A donor with mass ratio 0.1, m = 2: a moment bootstrap for the energy, and which identities to add

An electron moves at distance r from a charge 1 fixed at the origin, and at distance ρ from the z axis. Its mass is 0.1 along z and 1 across, so throughout, the z terms of ∇² and of products of gradients are divided by 0.1. E is the lowest level with angular momentum 2 about the z axis. In the crystal's effective atomic units
  H = −∇²/2 + V, with V = −1/r.
A large variational calculation gives E ≈ −0.0344530 (computed), and the continuum for this symmetry starts at 0. The task is to prove a lower bound without a basis set.

The configurations are 0 ≤ ρ ≤ r. The lowest state is unique and has no nodes beyond those that its symmetry forces, so it is χ times a function of r and ρ, where χ = (x + iy)². As ∇²χ = 0, ∇²(χf) = χΔf, where Δf = ∇²f + 2∇χ·∇f/χ. Then
  |∇r|² = 10 − 9ρ²/r², |∇ρ|² = 1, ∇r·∇ρ = ρ/r, Δr = 6/r + 9ρ²/r³, Δρ = 5/ρ.

Let ψ be the lowest state, ⟨X⟩ the mean of X with weight |ψ|², and g = ∇ ln(ψ/χ). For any function f, ⟨f(H − E)⟩ = 0, which after integrating by parts reads
  ⟨f|g|²/2 + f(V − E) − Δf/4⟩ = 0.
For any vector field Y, integrating by parts gives
  ⟨Y·g + div Y/2⟩ = 0,
where div includes the weight |χ|², so that div(h∇v) = ∇h·∇v + hΔv. Here Y and ∇f must stay bounded near the charges, have no jumps, and grow at most like a power, so that no boundary term is left. The bootstrap keeps a few of these identities, forgets that they come from a wave function, and allows any probability distribution of the configuration and of g that satisfies them. The bound is the lowest energy of any allowed distribution. An identity that this distribution already satisfies can't improve it alone. One that it violates may not either, if other distributions tie with it. To prove a bound, add the identities with multipliers, so that f and Y become sums, and κ multiplies the virial theorem, ⟨|g|²/2 − V′/2⟩ = 0, where V′ is the derivative of V with respect to a dilation, which multiplies each term by its degree in length. Completing the square in g gives
  ⟨f(V − E) − κV′/2 − Δf/4 + div Y/2 − |Y|²/(2(f + κ))⟩ ≤ 0, provided that f ≥ 0 and f + κ ≥ 0.
So if the function in these brackets is nowhere negative with E₀ in place of E, then (E − E₀)⟨f⟩ ≥ 0, and E ≥ E₀. “Proved” means that this was verified rigorously for all configurations by Bernstein subdivision. Proved bounds are rounded down, and the gaps and their percentages come from the bounds and E as printed. Limits are for ε → 0⁺, and a vanishing probability can still add to a mean that is large there. The distributions are rounded, so they meet even the kept identities only to within about 3% of their terms.

Each round scans a list of 17 simple identities for single additions, taking each f with its matching Y. It also looks for groups, by adding all the identities up to some degree and, if they gain, dropping the least useful in turn. It sets aside additions that gain too little, are numerically doubtful, or would bring more than 6 new identities or 17 in all. Of the rest it keeps the one with the largest estimate of ln(old gap/new gap)/(n + 1), even if another has a better bound. Here n is the number of identities added, and the gap is to the computed E. Any other additions shown are picked afterwards, and only if their bounds are worse and don't nearly tie. The tests on the distributions also come afterwards, and play no part in the choice.

Start with (1) and (2):
  (1) f = 1: ⟨|g|²⟩/2 − ⟨1/r⟩ − E = 0.
  (2) Y = ∇r: ⟨∇r·g⟩ + 3⟨1/r⟩ + 9⟨ρ²/r³⟩/2 = 0.
With f = 1 and Y = 0.334∇r, E ≥ −0.56 is proved, which leaves a gap of 0.53 to the computed E.
The allowed distribution with the lowest energy is about this one (computed), which no wave function has:
  probability 1 at r = 20, ρ = 0 (along the axis), with g = −0.334∇r
  probability 1.1ε at r = ε, ρ = 0 (at the origin, along the axis), with g = −0.334∇r

Round 1. Some of the candidate identities, tested on this distribution with E = −0.56:
  (3) Y = ρ∇ρ: ⟨ρ∇ρ·g⟩ + 3 = 0.
    Here the left side is 0 + 3.00 ≈ 3.00.
  (4) f = r: ⟨r|g|²⟩/2 − 3⟨1/r⟩/2 − 9⟨ρ²/r³⟩/4 − 1 − E⟨r⟩ = 0.
    Here the left side is 11.2 − 1.7 + 0 − 1.0 + 11.2 ≈ 19.7.
  (5) The virial theorem, from ⟨[H, G]⟩ = 0 for the generator G of dilations: ⟨|g|²⟩/2 − ⟨1/r⟩/2 = 0.
    Here the left side is 0.558 − 0.575 ≈ −0.017.
  (6) Y = r∇r: ⟨r∇r·g⟩ + 8 = 0.
    Here the left side is −66.8 + 8.0 ≈ −58.8.
Adding identities to those kept so far would give (computed):
  (3) and (4): E ≥ −0.38
  (5): no gain (meaning under about 1% of what is left to gain)
  (4) and (6): no gain
Keep (3) and (4). Leaving one of them out would give, for example (computed):
  (4) alone: no gain
With f = 1 + 0.5r and Y = 0.7∇r + 0.434ρ∇ρ, E ≥ −0.39 is proved, which leaves a gap of 0.36.

Round 2. Some of the candidate identities:
  (7) f = ρ²: ⟨ρ²|g|²⟩/2 − 3 − ⟨ρ²/r⟩ − E⟨ρ²⟩ = 0.
  (8) Y = ρ²∇r: ⟨ρ²∇r·g⟩ + 4⟨ρ²/r⟩ + 9⟨ρ⁴/r³⟩/2 = 0.
  (9) f = r²: ⟨r²|g|²⟩/2 − 8 − ⟨r⟩ − E⟨r²⟩ = 0.
  (10) Y = r²∇r: ⟨r²∇r·g⟩ + 13⟨r⟩ − 9⟨ρ²/r⟩/2 = 0.
Adding identities to those kept so far would give (computed):
  (6): E ≥ −0.30
  (7) and (8): E ≥ −0.05
  (9) and (10): E ≥ −0.08
Keep (7) and (8). Leaving one of them out would give, for example (computed):
  (7) alone: E ≥ −0.06
With f = 1 + 0.6r + 0.23ρ² and Y = (0.71 + 0.02ρ²)∇r + 0.9ρ∇ρ, E ≥ −0.053 is proved, which leaves a gap of 0.019.
The allowed distribution with the lowest energy is about this one (computed), which no wave function has:
  probability 0.943 at r = 10.2, ρ = 8 (at 52° to the axis), with g = −0.091∇r − 0.33∇ρ
  probability 0.057 at r = 0.43, ρ = 0 (along the axis), with g = −0.564∇r

Round 3. Some of the candidate identities, tested on this distribution with E = −0.053:
  (9) as above.
    Here the left side is 9.48 − 8.00 − 9.64 + 5.20 ≈ −2.96.
  (10) as above.
    Here the left side is −65 + 125 − 27 ≈ 33.
  (11) f = r³: ⟨r³|g|²⟩/2 − 39⟨r⟩/2 + 27⟨ρ²/r⟩/4 − ⟨r²⟩ − E⟨r³⟩ = 0.
    Here the left side is 97 − 188 + 40 − 98 + 53 ≈ −96.
  (12) Y = r³∇r: ⟨r³∇r·g⟩ + 18⟨r²⟩ − 9⟨ρ²⟩ = 0.
    Here the left side is −670 + 1770 − 540 ≈ 560.
  (6) as above.
    Here the left side is −6.53 + 8.00 ≈ 1.47.
Adding identities to those kept so far would give (computed):
  (9) and (10): E ≥ −0.0527
  (11) and (12): no gain
  (6): E ≥ −0.0486
Keep (6). With f = 1 + 0.71r + 0.22ρ² and Y = (0.72 + 0.07r + 0.012ρ²)∇r + 0.9ρ∇ρ, E ≥ −0.0488 is proved, which leaves a gap of 0.014.
One more round was tried, but did not end in a better proved bound.

With 7 identities, the gap is 2.7% of the first one, and 42% of the binding energy.